Cluster expansion of a lattice gas on the spinel cation lattice: how to share the energy among clusters

The infinite spinel cation lattice has sites (1,1,−3), (3,−1,−1) of type A and (0,0,0), (2,2,0), (2,0,2), (0,2,2) of type B, repeated with periods (4,4,0), (4,0,4) and (0,4,4), with metric R² = x² + y² + z². Each site has an occupation n = 0 or 1, and H = Σ V nᵢnⱼ + Σ W nᵢnⱼnₖ − Σ μ nᵢ, counting each pair once, with couplings labelled by symmetry class. W₁ acts on every image of the equilateral triangle (0,0,0), (2,2,0), (2,0,2) (4/3 per site). W₂ acts on every image of the triangle (0,0,0), (−3,1,1), (0,2,2) (2 per site).

class | R² | example | pairs per site
1 | 8 | (0,0,0) to (2,2,0), B–B | 2
2 | 11 | (−3,1,1) to (0,0,0), A–B | 4
4 | 24 | (0,0,0) to (4,−2,2), B–B | 4

Bound the ground-state energy per site, E₀, for (V₁, V₂, V₄, W₁, W₂, μ) = (5, 1, −1, −1, 1, 17), (4, 1, −2, 1, −1, 10) and (10, −4, 2, 5, −1, 44).

With spatial averages θ = ⟨n⟩, P = ⟨nᵢnⱼ⟩ and T = ⟨nᵢnⱼnₖ⟩, the energy per site is E = 2V₁P₁ + 4V₂P₂ + 4V₄P₄ + (4/3)W₁T₁ + 2W₂T₂ − (1/3)μθ_A − (2/3)μθ_B. If a cluster's energy ε averages to E over its symmetry images, then E₀ ≥ min ε. Equal shares divide each coefficient by the number of such terms in the cluster. Optimized shares, from a linear program, move weight between terms that are congruent under the lattice's symmetries. Consistent marginals also allow differences of congruent products that are not in H, which average to zero too. Every bound is checked exactly on all states. The clusters need not be nested, and a site's letter also stands for its value.

sites | cluster | terms in θ_A, θ_B, P₁, P₂, P₄, T₁, T₂ | states up to symmetry
7 | a (0,−2,−2), b (4,2,−2), c (3,−1,−1), d (0,0,0), e (2,2,0), f (4,−2,2), g (2,0,2) | 1, 6, 6, 6, 6, 1, 3 | 40
8 | a (0,0,0), b (2,2,0), c (4,4,0), d (2,0,2), e (0,2,2), f (3,3,3), g (4,0,4), k (0,4,4) | 1, 7, 9, 6, 6, 4, 3 | 80
10 | a (1,1,−3), b (0,−2,−2), c (−2,0,−2), d (−2,−2,0), e (0,0,0), f (2,2,0), g (1,−3,1), k (−3,1,1), l (2,0,2), m (0,2,2) | 3, 7, 12, 12, 6, 8, 3 | 240
13 | a (2,−2,−4), b (4,0,−4), c (2,−4,−2), d (0,−2,−2), e (6,0,−2), f (4,2,−2), g (3,−1,−1), k (4,−4,0), l (6,−2,0), m (0,0,0), o (2,2,0), p (4,−2,2), r (2,0,2) | 1, 12, 18, 12, 24, 4, 6 | 436

The 7-site cluster can be checked by hand. The table below lists its states up to symmetry, with their sums of the terms in θ_A, θ_B, P₁, P₂, P₄, T₁, T₂, and their energies.
For (5, 1, −1, −1, 1, 17), equal shares for (θ_A, θ_B, P₁, P₂, P₄, T₁, T₂) are (−17/3, −17/9, 5/3, 2/3, −2/3, −4/3, 2/3), which gives ε₁ ≥ −32/3. Adding −(17/9)(d + e + g) + (17/9)(a + b + f) − (19/9)(ad + be + fg) + (19/9)(de + dg + eg), which averages to 0, gives ε₁′ ≥ −79/9.
For (4, 1, −2, 1, −1, 10), equal shares are (−10/3, −10/9, 4/3, 2/3, −4/3, 4/3, −2/3), which gives ε₂ ≥ −74/9. Adding −(2/9)(d + e + g) + (2/9)(a + b + f) + (8/9)(ad + be + fg) − (8/9)(de + dg + eg), which averages to 0, gives ε₂′ ≥ −64/9.
For (10, −4, 2, 5, −1, 44), equal shares are (−44/3, −44/9, 10/3, −8/3, 4/3, 20/3, −2/3), which gives ε₃ ≥ −356/9. Adding −(10/9)(d + e + g) + (10/9)(a + b + f) + (22/9)(ad + be + fg) − (22/9)(de + dg + eg), which averages to 0, gives ε₃′ ≥ −314/9.

abcdefg | sums of its terms | 9ε₁ | 9ε₁′ | 9ε₂ | 9ε₂′ | 9ε₃ | 9ε₃′
0000000 | 0, 0, 0, 0, 0, 0, 0 | 0 | 0 | 0 | 0 | 0 | 0
0000001 | 0, 1, 0, 0, 0, 0, 0 | −17 | −34 | −10 | −12 | −44 | −54
0000010 | 0, 1, 0, 0, 0, 0, 0 | −17 | 0 | −10 | −8 | −44 | −34
0000011 | 0, 2, 1, 0, 0, 0, 0 | −19 | −38 | −8 | 0 | −58 | −36
0000101 | 0, 2, 1, 0, 0, 0, 0 | −19 | −34 | −8 | −20 | −58 | −100
0000110 | 0, 2, 0, 0, 1, 0, 0 | −40 | −40 | −32 | −32 | −76 | −76
0000111 | 0, 3, 2, 0, 1, 0, 0 | −27 | −44 | −18 | −20 | −60 | −70
0001101 | 0, 3, 3, 0, 0, 1, 0 | −18 | −12 | 18 | −12 | 18 | −78
0001110 | 0, 3, 1, 0, 2, 0, 0 | −48 | −46 | −42 | −52 | −78 | −110
0001111 | 0, 4, 4, 0, 2, 1, 0 | −32 | −28 | −4 | −24 | 28 | −36
0010000 | 1, 0, 0, 0, 0, 0, 0 | −51 | −51 | −30 | −30 | −132 | −132
0010001 | 1, 1, 0, 1, 0, 0, 0 | −62 | −79 | −34 | −36 | −200 | −210
0010010 | 1, 1, 0, 1, 0, 0, 0 | −62 | −45 | −34 | −32 | −200 | −190
0010011 | 1, 2, 1, 2, 0, 0, 1 | −52 | −71 | −32 | −24 | −244 | −222
0010101 | 1, 2, 1, 2, 0, 0, 0 | −58 | −73 | −26 | −38 | −238 | −280
0010110 | 1, 2, 0, 2, 1, 0, 0 | −79 | −79 | −50 | −50 | −256 | −256
0010111 | 1, 3, 2, 3, 1, 0, 1 | −54 | −71 | −36 | −38 | −270 | −280
0011101 | 1, 3, 3, 3, 0, 1, 0 | −51 | −45 | 6 | −24 | −186 | −282
0011110 | 1, 3, 1, 3, 2, 0, 0 | −81 | −79 | −54 | −64 | −282 | −314
0011111 | 1, 4, 4, 4, 2, 1, 1 | −53 | −49 | −16 | −36 | −206 | −270
0100010 | 0, 2, 0, 0, 0, 0, 0 | −34 | 0 | −20 | −16 | −88 | −68
0100011 | 0, 3, 1, 0, 1, 0, 0 | −42 | −44 | −30 | −20 | −90 | −58
0100111 | 0, 4, 3, 0, 2, 0, 0 | −35 | −54 | −28 | −20 | −62 | −40
0101010 | 0, 3, 0, 0, 2, 0, 0 | −63 | −46 | −54 | −52 | −108 | −98
0101011 | 0, 4, 2, 0, 3, 0, 0 | −56 | −56 | −52 | −52 | −80 | −80
0101111 | 0, 5, 5, 0, 4, 1, 0 | −46 | −44 | −26 | −36 | 38 | 6
0110010 | 1, 2, 0, 2, 0, 0, 0 | −73 | −39 | −38 | −34 | −268 | −248
0110011 | 1, 3, 1, 3, 1, 0, 1 | −69 | −71 | −48 | −38 | −300 | −268
0110111 | 1, 4, 3, 4, 2, 0, 2 | −50 | −69 | −46 | −38 | −302 | −280
0111010 | 1, 3, 0, 3, 2, 0, 0 | −96 | −79 | −66 | −64 | −312 | −302
0111011 | 1, 4, 2, 4, 3, 0, 1 | −77 | −77 | −64 | −64 | −314 | −314
0111111 | 1, 5, 5, 5, 4, 1, 2 | −55 | −53 | −38 | −48 | −226 | −258
1100010 | 0, 3, 0, 0, 0, 0, 0 | −51 | 0 | −30 | −24 | −132 | −102
1100011 | 0, 4, 1, 0, 2, 0, 0 | −65 | −50 | −52 | −40 | −122 | −80
1100111 | 0, 5, 3, 0, 4, 0, 0 | −64 | −66 | −62 | −52 | −82 | −50
1101111 | 0, 6, 6, 0, 6, 1, 0 | −60 | −60 | −48 | −48 | 48 | 48
1110010 | 1, 3, 0, 3, 0, 0, 0 | −84 | −33 | −42 | −36 | −336 | −306
1110011 | 1, 4, 1, 4, 2, 0, 1 | −86 | −71 | −64 | −52 | −356 | −314
1110111 | 1, 5, 3, 5, 4, 0, 2 | −73 | −75 | −74 | −64 | −346 | −314
1111111 | 1, 6, 6, 6, 6, 1, 3 | −57 | −57 | −60 | −60 | −246 | −246

For (5, 1, −1, −1, 1, 17), take vacancies only where 2x + y ≡ 0, 2 mod 8 (12-site cell, space group P4₃22). Its moments (θ_A, θ_B, P₁, P₂, P₄, T₁, T₂) are (1, 1/2, 1/6, 1/2, 1/3, 0, 1/6), so E₀ ≤ −26/3. The table gives a lowest state of each cluster under equal shares, and its lower bounds. Gaps, in brackets, are relative to the ordering energy (a uniformly random configuration’s energy minus this one’s), −71/12 + 26/3 = 11/4. Consistent marginals gain nothing over optimized shares on these clusters.

sites | lowest state | equal | optimized
7 | 0111010 | −32/3 (73%) | −79/9 (4.0%)
8 | 10101110 | −653/63 (62%) | −26/3
10 | 1111011111 | −82/7 (111%) | −26/3
13 | 0101001110101 | −86/9 (32%) | −79/9 (4.0%)

So E₀ = −26/3. On 7 sites equal shares pick 0111010, which, averaged over the cluster's symmetries, gives ⟨a⟩ = 2/3 but ⟨d⟩ = 1/3, although these are congruent.

For (4, 1, −2, 1, −1, 10), take vacancies only at (4,2,−2), (0,0,0), (−2,4,2), (2,−2,4), with periods (8,0,0), (0,8,0), (0,0,8) (24-site cell, space group P4₃32). Its moments are (1, 3/4, 1/2, 3/4, 5/8, 1/4, 1/2), so E₀ ≤ −7. Gaps, in brackets, are relative to the ordering energy, −49/12 + 7 = 35/12. Consistent marginals gain nothing over optimized shares on these clusters. An entry “same” repeats the bound to its left.

sites | lowest state | equal | optimized
7 | 1110111 | −74/9 (42%) | −64/9 (3.8%)
8 | 01111111 | −197/21 (82%) | −7
10 | 1111011111 | −68/7 (93%) | −7
13 | 0111011010111 | −64/9 (3.8%) | same

So E₀ = −7. On 7 sites equal shares pick 1110111, which gives ⟨de⟩ = 1/3 but ⟨ad⟩ = 2/3.

For (10, −4, 2, 5, −1, 44), take vacancies only where x + y − z ≡ 4 mod 8 (6-site cell, space group R-3m). Its moments are (1, 3/4, 1/2, 3/4, 1/2, 1/4, 1/2), so E₀ ≤ −34. Gaps, in brackets, are relative to the ordering energy, −221/12 + 34 = 187/12. Consistent marginals gain nothing over optimized shares on these clusters.

sites | lowest state | equal | optimized
7 | 1110011 | −356/9 (36%) | −314/9 (5.7%)
8 | 10101111 | −2510/63 (37%) | −34
10 | 1011111110 | −727/21 (4.0%) | −34
13 | 0111011010111 | −314/9 (5.7%) | same

So E₀ = −34.

The linear programs for the two largest clusters took 0.1 s on 10 sites and 0.2 s on 13 sites.